How densely can fermions fill a Landau level with some angular momenta forbidden?

Fermions with two flavours occupy one Landau level of the infinite plane, with magnetic length 1, and m is a pair's relative angular momentum. We bound the greatest filling ν, in particles per flux quantum, at which (a) no pair has m = 0, 1 or 2; (b) no pair has m = 0, 1, 2 or 4; (c) no pair has m = 0, 1, 2, 4 or 5.

Ceilings on ν are rounded up, and ratios come from the printed numbers.

The guiding centres Rⱼ have a structure factor s = ⟨|Σⱼ exp(ik·Rⱼ)|²⟩/N ≥ 0, averaged over angles and without the mean density's peak. Write x = k² and [f] = ∫s f exp(−x/2) dx. A particle has on average aₘ = 2ν − 2(−1)ᵐ + [Lₘ] ≥ 0 partners of relative angular momentum m, with Laguerre's Lₘ(x). Swapping a pair's flavours gives −(−1)ᵐ, so the SU(2) generators' structure factor, also nonnegative, has moments [Lₘ]′ = 3 − (3/2)aₘ for even m and −3 + (1/2)aₘ for odd m. A nonnegative function has a nonnegative moment, and adding amplitudes until only ν is left caps ν. Interval arithmetic proves each inequality for all x ≥ 0.

(a) a₀ = a₁ = a₂ = 0. Laughlin's Π(zᵢ − zⱼ)³, in one flavour, reaches ν = 1/3.
W = 0.635L₀ + 0.25L₁ + 0.12L₂ = 1.005 − 0.49x + 0.12x²/2 ≥ 0
Y = 0.01L₀ ≥ 0

x | 0.5 | 1 | 2 | 4 | 7 | 10 | 15
W | 0.775 | 0.575 | 0.265 | 0.005 | 0.515 | 2.105 | 7.155
Y | 0.010 | 0.010 | 0.010 | 0.010 | 0.010 | 0.010 | 0.010

So 0 ≤ [W] + [Y]′ = 1.04 − 2.01ν, and ν ≤ 0.5175.

(b) a₀ = a₁ = a₂ = a₄ = 0. Laughlin's Π(zᵢ − zⱼ)³, in one flavour, reaches ν = 1/3.
W = 0.5065L₀ + 0.2495L₁ + 0.1725L₂ + 0.0005L₃ + 0.0715L₄ = 1.0005 − 0.882x + 0.603x²/2 − 0.2865x³/6 + 0.0715x⁴/24 ≥ 0
Y = 0.001L₀ − 0.001L₁ + 0.001L₂ − 0.001L₃ + 0.001L₄ = 0.001 − 0.002x + 0.004x²/2 − 0.003x³/6 + 0.001x⁴/24 ≥ 0

x | 0.5 | 1.1 | 2 | 4 | 5.8 | 10 | 15
W | 0.629 | 0.336 | 0.108 | 0.003 | 0.082 | 4.372 | 45.27
Y | 0.0004 | 0.001 | 0.002 | 0.004 | 0.006 | 0.098 | 0.843

So 0 ≤ [W] + [Y]′ = 1.016 − 2.001ν, and ν ≤ 0.5078.

(c) a₀ = a₁ = a₂ = a₄ = a₅ = 0. Halperin's state, with powers 7 (like) and 6 (unlike), reaches ν = 2/13.
W = 0.626L₀ + 0.25L₁ + 0.1255L₂ + 0.0005L₃ − 0.001L₄ − 0.001L₅ = 1 − 0.4935x + 0.111x²/2 + 0.0135x³/6 − 0.006x⁴/24 + 0.001x⁵/120 ≥ 0
Y = 0.002L₀ + 0.001L₂ − 0.001L₃ = 0.002 + 0.001x − 0.002x²/2 + 0.001x³/6 ≥ 0

x | 0.5 | 1 | 2 | 2.9 | 4 | 9.1 | 15 | 48.3
W | 0.767 | 0.564 | 0.249 | 0.075 | 0.003 | 1.606 | 7.351 | 1190
Y | 0.002 | 0.002 | 0.001 | 0.001 | 0.001 | 0.054 | 0.355 | 16.50

So 0 ≤ [W] + [Y]′ = 1.014 − 2ν, and ν ≤ 0.5070.

Optimized ceilings on ν follow, first from the pair constraints up to a given m, and last with one group of them left out.

Constraints | (a) | (b) | (c) | Time
m ≤ 2 | 0.5001 | – | – | 0.02 s
m ≤ 3 | 0.5001 | – | – | 0.03 s
m ≤ 4 | – | 0.5001 | – | 0.02 s
m ≤ 5 | 0.5001 | 0.5001 | 0.5001 | 0.03 s
m ≤ 7 | 0.4971 | 0.4785 | 0.4545 | 0.05 s
m ≤ 11 | 0.4880 | 0.4771 | 0.4528 | 0.08 s
m ≤ 15 | 0.4877 | 0.4771 | 0.4526 | 0.1 s
m ≤ 19 | 0.4875 | 0.4771 | 0.4523 | 0.2 s
m ≤ 18 without aₘ ≥ 0 | 0.5001 | 0.5001 | 0.4648 | –
m ≤ 19 without the flavour channel | 0.4875 | 0.4771 | 0.4523 | –

So the greatest filling lies (a) between 1/3 and 0.4875, a ratio of 1.46; (b) between 1/3 and 0.4771, a ratio of 1.43; (c) between 2/13 and 0.4523, a ratio of 2.94. With pair constraints alone, the relaxations' optima begin with these uncertified amplitudes, where 0 means under 0.0005:

m | 0 | 1 | 2 | 3 | 4 | 5 | 6 | 7 | 8 | 9
(a) aₘ | 0 | 0 | 0 | 4.65 | 1.21 | 0 | 0 | 0 | 0 | 0
(b) aₘ | 0 | 0 | 0 | 4.66 | 0 | 1.36 | 0 | 0 | 0 | 1.81
(c) aₘ | 0 | 0 | 0 | 4.40 | 0 | 0 | 0.89 | 0 | 0 | 4.25